Rydberg blockade on an 11-site fragment of the body-centred cubic lattice, at detuning Δ = 3

Among 11 atoms, the blockaded pairs are 1–2, 2–5, 2–6, 3–5, 3–6, 4–7, 5–8, 6–8, 7–9, 7–10, 8–9, 8–10, 9–11, 10–11. No such pair may be doubly excited. In units of half the Rabi frequency, H = −Σ σˣᵢ − Δk on the allowed configurations, where k counts excited atoms and Δ = 3. Bound the lowest energy E₀.

Bounds, including those on Hψ/ψ, ⟨k⟩ and the cliques' levels, are rounded outwards (lower ones down, upper ones up). Widths come from the printed bounds.

Keeping the blockade only inside the cliques {1,2}, {3,5}, {4,7}, {6}, {8,10}, {9,11} enlarges the space, which can only lower the energy. Each clique is then a superatom whose drive grows as √size, with lowest level −(3 + √(9 + 4×2))/2 > −3.562 and −(3 + √(9 + 4×1))/2 > −3.303, so E₀ ≥ −5×3.562 − 3.303 = −21.113.

Off-diagonal elements are ≤ 0, so E₀ ≥ min Hψ/ψ for any ψ > 0 (Barta). The N(k) configurations with k excitations leave at most F(k) atoms free to be excited. Take ψ = 1.9ᵏ. Then Hψ/ψ (last column) is lowest for an excited set that leaves the most free:
k | N | such a set | its free atoms | F | −k/1.9 − 3k − 1.9F ≥
0 | 1 | {} | {1…11} | 11 | −20.9
1 | 11 | {1} | {3…11} | 9 | −20.63
2 | 41 | {1,4} | {3,5,6,8,9,10,11} | 7 | −20.36
3 | 65 | {1,5,6} | {4,7,9,10,11} | 5 | −20.08
4 | 47 | {1,4,5,6} | {9,10,11} | 3 | −19.81
5 | 14 | {1,4,5,6,9} | {10} | 1 | −19.54
6 | 1 | {1,4,5,6,9,10} | {} | 0 | −21.16
So this ψ gives E₀ ≥ −21.16. From above, ψ = 5.8ᵏ weights the rows by N×33.64ᵏ, mostly k = 4 (2.8%), k = 5 (28.5%) and k = 6 (68.5%). The unrounded weights give ⟨k⟩ ≥ 5.654, so E₀ ≤ −(3 + 2/5.8)⟨k⟩ ≤ −18.91.

Now let ψ be any function of k. Barta gives E₀ ≥ −20.2 if every ratio r(k) = ψ(k+1)/ψ(k) has F(k)r(k) ≤ 20.2 − 3k − k/r(k−1). Rounding each down:
  r(0) = 20.2/11 → 1.836
  r(1) = (20.2 − 3 − 1/1.836)/9 → 1.85
  r(2) = (20.2 − 6 − 2/1.85)/7 → 1.874
  r(3) = (20.2 − 9 − 3/1.874)/5 → 1.919
  r(4) = (20.2 − 12 − 4/1.919)/3 → 2.038
  r(5) = (20.2 − 15 − 5/2.038)/1 → 2.746
and finally 20.2 − 18 − 6/2.746 ≈ 0.015 ≥ 0. This is a tridiagonal eigenproblem with squared off-diagonals (k+1)F(k) = 11, 18, 21, 20, 15, 6. Rayleigh's upper bound replaces F(k) by its mean (k+1)N(k+1)/N(k), giving 11, 2²×41/11 ≈ 14.9, 3²×65/41 ≈ 14.3, 4²×47/65 ≈ 11.6, 5²×14/47 ≈ 7.45, 6²×1/14 ≈ 2.57.

Or each excited atom brings its own factor:
atoms | neighbours | factor | true occupation ≈
1, 4 | 1: {2} | 2.6 | 0.92
3, 11 | 3: {5,6} | 0.94 | 0.001
2, 7 | 2: {1,5,6} | 0.94 | <0.0001
5, 6, 9, 10 | 5: {2,3,8} | 2.6 | 0.91
8 | 8: {5,6,9,10} | 0.94 | <0.0001
Of the 180 configurations, none is worse than the first of these three:
  {2,3,7,8,11} excited, none free: −15 − 5/0.94 ≥ −20.320
  {1,4,5,6,9,10} excited, none free: −18 − 6/2.6 ≥ −20.308
  none excited, all free: −6×2.6 − 5×0.94 ≥ −20.300
So E₀ ≥ −20.320, against −21.16 with one factor.

Barta's and Rayleigh's bounds, each optimized separately, with parameters counted after symmetry and widths relative to the 1.821 that driving provably gains below −18:
  ψ(k), from the two tridiagonal eigenvalues (6 parameters): [−20.1926, −18.9695], 67%
  a factor per excited atom (5 parameters): [−20.3080, −19.8208], 27%
  × a function of k (10 parameters): [−19.9181, −19.8208], 5.3%
  × a factor per free atom (14 parameters): [−19.8242, −19.8210], 0.18%
  × second-neighbour pair factors (19 parameters): [−19.8225, −19.8210], 0.082%
  eigenvector (all 180 configurations): [−19.8211, −19.8210]

Eigenvectors also give E₀ ≥ −18.4573 at Δ = 2.75 and −21.2015 at 3.25. By concavity in Δ, the ground state's ⟨k⟩ lies between 4(19.821 − 18.4573) = 5.4548 and 4(21.2015 − 19.821) = 5.522. So a measurement finds the one maximum independent set with probability ≥ ⟨k⟩ − 5 ≥ 0.4548 (numerically 0.59).